Kerr modes with hopping on a star with four arms

The a are boson annihilation operators, with no limit on the numbers n = a†a. Enclose the lowest eigenvalue E₀ of
  (a) H = 6a₁†a₁ − 2a₂†a₂ − 2a₃†a₃ − 2a₄†a₄ + 6a₅†a₅ + a₁†²a₁² + a₂†²a₂² + a₃†²a₃² + 3a₄†²a₄² + a₅†²a₅² − (6a₁ + 8a₂ + 2a₃ + 6a₄ + 8a₅ + 6a₂†a₁ + 6a₃†a₁ + 3a₄†a₁ + 2a₅†a₁ + h.c.)
  (b) H = −2a₁†a₁ − 2a₂†a₂ + 4a₃†a₃ − 2a₄†a₄ − 2a₅†a₅ + 3a₁†²a₁² + 3a₂†²a₂² + 3a₃†²a₃² + 3a₄†²a₄² + 3a₅†²a₅² − (3a₁ + 8a₂ + 2a₃ + 8a₄ + 8a₅ + 6a₂†a₁ + 6a₃†a₁ + 6a₄†a₁ + 6a₅†a₁ + h.c.)
  (c) H = a₁†a₁ + 3a₁†²a₁² + a₂†²a₂² + a₃†²a₃² + a₄†²a₄² + a₅†²a₅² − (4a₁ + 12a₂ + 12a₃ + 12a₄ + 12a₅ + 2a₂†a₁ + 2a₃†a₁ + 2a₄†a₁ + 2a₅†a₁ + h.c.)

Bounds are rounded outwards (lower ones down, upper ones up). Percentages come from the rounded numbers as printed.

(a) With |A|² = A†A, put each term that changes the n's into a square:
  6|a₁ − a₂|² = 6a₁†a₁ + 6a₂†a₂ − (6a₂†a₁ + h.c.)
  6|a₁ − a₃|² = 6a₁†a₁ + 6a₃†a₃ − (6a₃†a₁ + h.c.)
  (3/2)|a₁ − 2a₄|² = (3/2)a₁†a₁ + 6a₄†a₄ − (3a₄†a₁ + h.c.)
  |a₁ − 2a₅|² = a₁†a₁ + 4a₅†a₅ − (2a₅†a₁ + h.c.)
  (3/5)|−5 + 2a₁|² = 15 + (12/5)a₁†a₁ − (6a₁ + h.c.)
  (4/5)|−5 + 2a₂|² = 20 + (16/5)a₂†a₂ − (8a₂ + h.c.)
  |−2 + a₃|² = 4 + a₃†a₃ − (2a₃ + h.c.)
  |−3 + 2a₄|² = 9 + 4a₄†a₄ − (6a₄ + h.c.)
  (4/3)|−3 + 2a₅|² = 12 + (16/3)a₅†a₅ − (8a₅ + h.c.)
Since a†²a² = n(n − 1), what is left is −60 and a function of each whole number n:
  n₁(n₁ − 1) − (109/10)n₁ ≥ −177/5, at n₁ = 6
  n₂(n₂ − 1) − (56/5)n₂ ≥ −186/5, at n₂ = 6
  n₃(n₃ − 1) − 9n₃ ≥ −25, at n₃ = 5
  3n₄(n₄ − 1) − 12n₄ ≥ −18, at n₄ = 2
  n₅(n₅ − 1) − (10/3)n₅ ≥ −14/3, at n₅ = 2
The squares are nonnegative, so adding all this gives E₀ ≥ −2704/15 ≥ −180.2667.

For an upper bound, take coherent states with α = (2.4, 2.4, 2.2, 1.4, 1.4), which replace each a and a† by its α. Then ⟨H⟩ = 6·5.76 − 2·5.76 − 2·4.84 − 2·1.96 + 6·1.96 + 33.1776 + 33.1776 + 23.4256 + 3·3.8416 + 3.8416 − 12·2.4 − 16·2.4 − 4·2.2 − 12·1.4 − 16·1.4 − 12·5.76 − 12·5.28 − 6·3.36 − 4·3.36 = −154.9328.

Hence −180.2667 ≤ E₀ ≤ −154.9328, a gap of 16% of the trial energy's depth below the vacuum (at 0).

(b) Take
  6|a₁ − a₂|² = 6a₁†a₁ + 6a₂†a₂ − (6a₂†a₁ + h.c.)
  |2a₁ − 3a₃|² = 4a₁†a₁ + 9a₃†a₃ − (6a₃†a₁ + h.c.)
  (3/10)|4a₁ − 5a₄|² = (24/5)a₁†a₁ + (15/2)a₄†a₄ − (6a₄†a₁ + h.c.)
  (3/10)|4a₁ − 5a₅|² = (24/5)a₁†a₁ + (15/2)a₅†a₅ − (6a₅†a₁ + h.c.)
  (3/2)|−2 + a₁|² = 6 + (3/2)a₁†a₁ − (3a₁ + h.c.)
  4|−2 + a₂|² = 16 + 4a₂†a₂ − (8a₂ + h.c.)
  (1/3)|−3 + 2a₃|² = 3 + (4/3)a₃†a₃ − (2a₃ + h.c.)
  4|−2 + a₄|² = 16 + 4a₄†a₄ − (8a₄ + h.c.)
  4|−2 + a₅|² = 16 + 4a₅†a₅ − (8a₅ + h.c.)
What is left is −57 and
  3n₁(n₁ − 1) − (231/10)n₁ ≥ −282/5, at n₁ = 4
  3n₂(n₂ − 1) − 12n₂ ≥ −18, at n₂ = 2
  3n₃(n₃ − 1) − (19/3)n₃ ≥ −20/3, at n₃ = 2
  3n₄(n₄ − 1) − (27/2)n₄ ≥ −45/2, at n₄ = 3
  3n₅(n₅ − 1) − (27/2)n₅ ≥ −45/2, at n₅ = 3
So E₀ ≥ −2746/15 ≥ −183.0667.

For an upper bound, take coherent states with α = (2, 1.5, 1, 1.5, 1.5). Then ⟨H⟩ = −2·4 − 2·2.25 + 4 − 2·2.25 − 2·2.25 + 3·16 + 3·5.0625 + 3 + 3·5.0625 + 3·5.0625 − 6·2 − 16·1.5 − 4 − 16·1.5 − 16·1.5 − 12·3 − 12·2 − 12·3 − 12·3 = −140.9375.

Hence −183.0667 ≤ E₀ ≤ −140.9375, a gap of 30% of the trial energy's depth below the vacuum (at 0).

(c) Take
  2|a₁ − a₂|² = 2a₁†a₁ + 2a₂†a₂ − (2a₂†a₁ + h.c.)
  (1/3)|3a₁ − 2a₃|² = 3a₁†a₁ + (4/3)a₃†a₃ − (2a₃†a₁ + h.c.)
  (1/6)|4a₁ − 3a₄|² = (8/3)a₁†a₁ + (3/2)a₄†a₄ − (2a₄†a₁ + h.c.)
  (1/6)|4a₁ − 3a₅|² = (8/3)a₁†a₁ + (3/2)a₅†a₅ − (2a₅†a₁ + h.c.)
  (2/3)|−3 + 2a₁|² = 6 + (8/3)a₁†a₁ − (4a₁ + h.c.)
  6|−2 + a₂|² = 24 + 6a₂†a₂ − (12a₂ + h.c.)
  6|−2 + a₃|² = 24 + 6a₃†a₃ − (12a₃ + h.c.)
  6|−2 + a₄|² = 24 + 6a₄†a₄ − (12a₄ + h.c.)
  6|−2 + a₅|² = 24 + 6a₅†a₅ − (12a₅ + h.c.)
What is left is −102 and
  3n₁(n₁ − 1) − 12n₁ ≥ −18, at n₁ = 2
  n₂(n₂ − 1) − 8n₂ ≥ −20, at n₂ = 4
  n₃(n₃ − 1) − (22/3)n₃ ≥ −52/3, at n₃ = 4
  n₄(n₄ − 1) − (15/2)n₄ ≥ −18, at n₄ = 4
  n₅(n₅ − 1) − (15/2)n₅ ≥ −18, at n₅ = 4
So E₀ ≥ −580/3 ≥ −193.3334.

For an upper bound, take coherent states with α = (1.5, 2, 2, 2, 2). Then ⟨H⟩ = 2.25 + 3·5.0625 + 16 + 16 + 16 + 16 − 8·1.5 − 24·2 − 24·2 − 24·2 − 24·2 − 4·3 − 4·3 − 4·3 − 4·3 = −170.5625.

Hence −193.3334 ≤ E₀ ≤ −170.5625, a gap of 13% of the trial energy's depth below the vacuum (at 0).